The order of the low levels of H₅³⁺ (regular pentagon, R = 3 bohr)

Two electrons move in the continuum around fixed nuclei: H(1), H(2), H(3), H(4) and H(5) go round a regular pentagon of side R, where R = 3. In atomic units Ĥ = h₁ + h₂ + 1/r₁₂, with h = −∇²/2 − 1/r_H(1) − 1/r_H(2) − 1/r_H(3) − 1/r_H(4) − 1/r_H(5). Energies omit the nuclear repulsion, 5·1/3 + 5·1/4.854 ≈ 2.697. The point group is D5h, with H(1) at (2.55, 0, 0) and the others placed by symmetry. Levels are numbered 1¹A₁′, 2¹A₁′, … in each sector. How much of their order can be proved?

Bounds are rounded outwards (lower ones down, upper ones up). Gaps come from the printed numbers.

The states of h below −0.63 are counted by the eigenvalues above 1 of its Birman–Schwinger kernel. Expanding that in 1425 Sturmians, with a bound on the rest, shows that eigenvalue number 24 is at most 0.973, so there are only 23: 4×a₁′ + 3×e₁′ + 3×e₂′ + 3×a₂″ + e₁″ + e₂″. Gaussian orbitals |i⟩ approximate those, and e₁″ + 2×e₁′ + a₁′ + e₂′ more allow for correlation. Bounds on their residuals prove h ≥ Σ eᵢ|i⟩⟨i| − 0.63(1 − P), where P projects on all 32. These are the main ones used below, with their radius about the centre of charge and their e:

orbital | √⟨r²⟩ | e
1a₁′ | 2.41 | −1.7764
1e₁′ | 2.73 | −1.6028
1e₂′ | 2.98 | −1.3628
1a₂″ | 2.96 | −1.1559
2a₁′ | 3.0 | −1.1068

Without repulsion a configuration has its bare energy, the sum of its e. A state with an electron outside P is only known to lie above −1.7764 − 0.63 = −2.4064, a ceiling on every bound from these orbitals. Bazley's projection restores part of the repulsion: by Cauchy–Schwarz, 1/r₁₂ is at least the operator that is (Q r₁₂ Q)⁻¹ on a set Q of configurations and 0 elsewhere, so that replacement lowers every level. Here Q holds all 1024 products, and the true Ĥ in the same space gives upper bounds (17 s). Each gap is relative to the level's distance below the one-electron ion at −1.776.

level | leading configuration (uncertified) | its bare energy | lower | upper | gap
1¹A₁′ | (1a₁′)² 87% | −1.7764 − 1.7764 = −3.5528 | −3.221 | −3.215 | 0.42%
1³E₁′ | 1a₁′ 1e₁′ 97% | −1.7764 − 1.6028 = −3.3792 | −3.123 | −3.120 | 0.22%
1¹E₁′ | 1a₁′ 1e₁′ 84% | −1.7764 − 1.6028 = −3.3792 | −2.981 | −2.970 | 0.92%
1¹E₂′ | (1e₁′)² 64% | −1.6028 − 1.6028 = −3.2056 | −2.954 | −2.952 | 0.17%
1³A₂′ | (1e₁′)² 97% | −1.6028 − 1.6028 = −3.2056 | −2.919 | −2.915 | 0.35%
1³E₂′ | 1a₁′ 1e₂′ 89% | −1.7764 − 1.3628 = −3.1392 | −2.859 | −2.852 | 0.65%
2¹A₁′ | (1e₁′)² 77% | −1.6028 − 1.6028 = −3.2056 | −2.818 | −2.800 | 1.8%
2¹E₂′ | 1a₁′ 1e₂′ 42% | −1.7764 − 1.3628 = −3.1392 | −2.754 | −2.737 | 1.8%
2³E₂′ | 1e₁′ 1e₂′ 89% | −1.6028 − 1.3628 = −2.9656 | −2.725 | −2.719 | 0.64%
2³E₁′ | 1e₁′ 1e₂′ 97% | −1.6028 − 1.3628 = −2.9656 | −2.674 | −2.665 | 1.0%
1³A₂″ | 1a₁′ 1a₂″ 95% | −1.7764 − 1.1559 = −2.9323 | −2.656 | −2.650 | 0.69%
2¹E₁′ | 1e₁′ 1e₂′ 60% | −1.6028 − 1.3628 = −2.9656 | −2.630 | −2.613 | 2.0%
1¹A₂″ | 1a₁′ 1a₂″ 90% | −1.7764 − 1.1559 = −2.9323 | −2.620 | −2.610 | 1.2%
1³A₁′ | 1a₁′ 2a₁′ 94% | −1.7764 − 1.1068 = −2.8832 | −2.596 | −2.587 | 1.1%
3¹A₁′ | 1a₁′ 2a₁′ 83% | −1.7764 − 1.1068 = −2.8832 | −2.548 | −2.529 | 2.5%
3¹E₂′ | 1e₁′ 1e₂′ 44% | −1.6028 − 1.3628 = −2.9656 | −2.529 | −2.498 | 4.3%
1¹E₁″ | 1e₁′ 1a₂″ 58% | −1.6028 − 1.1559 = −2.7587 | −2.516 | −2.512 | 0.54%
1³E₁″ | 1e₁′ 1a₂″ 67% | −1.6028 − 1.1559 = −2.7587 | −2.500 | −2.495 | 0.70%
2³A₂′ | (1e₂′)² 96% | −1.3628 − 1.3628 = −2.7256 | −2.472 | −2.463 | 1.3%
3¹E₁′ | 1e₁′ 2a₁′ 49% | −1.6028 − 1.1068 = −2.7096 | −2.449 | −2.442 | 1.1%

The same calculation puts every other level at −2.439 or above, so exactly 4·1 + 7·2 + 4·3 + 5·6 = 60 states lie lower, counting each level's spin and spatial degeneracy. The proved order is 1¹A₁′ < 1³E₁′ < 1¹E₁′ < 1¹E₂′ < 1³A₂′ < 1³E₂′ < 2¹A₁′ < 2¹E₂′ < 2³E₂′ < 2³E₁′ < 1³A₂″ < {2¹E₁′, 1¹A₂″} < 1³A₁′ < {3¹A₁′, 3¹E₂′, 1¹E₁″, 1³E₁″} < 2³A₂′ < 3¹E₁′, with chains of overlapping enclosures in braces. Within braces, 3¹A₁′ lies below 1¹E₁″; 1¹E₁″ lies below 1³E₁″. Repulsion puts 1³E₂′ below 2¹A₁′, although 1a₁′ 1e₂′ starts 0.0664 above (1e₁′)².

Separate Temple–Lehmann bounds with correlated Gaussians narrow 1¹A₁′ to [−3.2165748, −3.2165629], 1³E₁′ to [−3.1205004, −3.1204734] and 1¹E₁′ to [−2.9725277, −2.9724371].

Where one configuration makes up at least half of both a triplet and a singlet of the same symmetry, the best of these enclosures test Hund's rule. The means are those of the pure configuration in each spin:

configuration | levels | ⟨r₁₂⟩ | ⟨1/r₁₂⟩ | singlet − triplet | lower level
1a₁′ 1e₁′ | 1³E₁′, 1¹E₁′ | 4.09, 2.63 | 0.271, 0.504 | [0.1479457, 0.1480633] | triplet
1e₁′ 1e₂′ | 2³E₁′, 2¹E₁′ | 3.80, 3.64 | 0.307, 0.427 | [0.035, 0.061] | triplet
1a₁′ 1a₂″ | 1³A₂″, 1¹A₂″ | 3.79, 3.36 | 0.302, 0.373 | [0.030, 0.046] | triplet
1a₁′ 2a₁′ | 1³A₁′, 3¹A₁′ | 3.63, 3.41 | 0.319, 0.419 | [0.039, 0.067] | triplet
1e₁′ 1a₂″ | 1³E₁″, 1¹E₁″ | 3.81, 3.76 | 0.301, 0.330 | [−0.021, −0.012] | singlet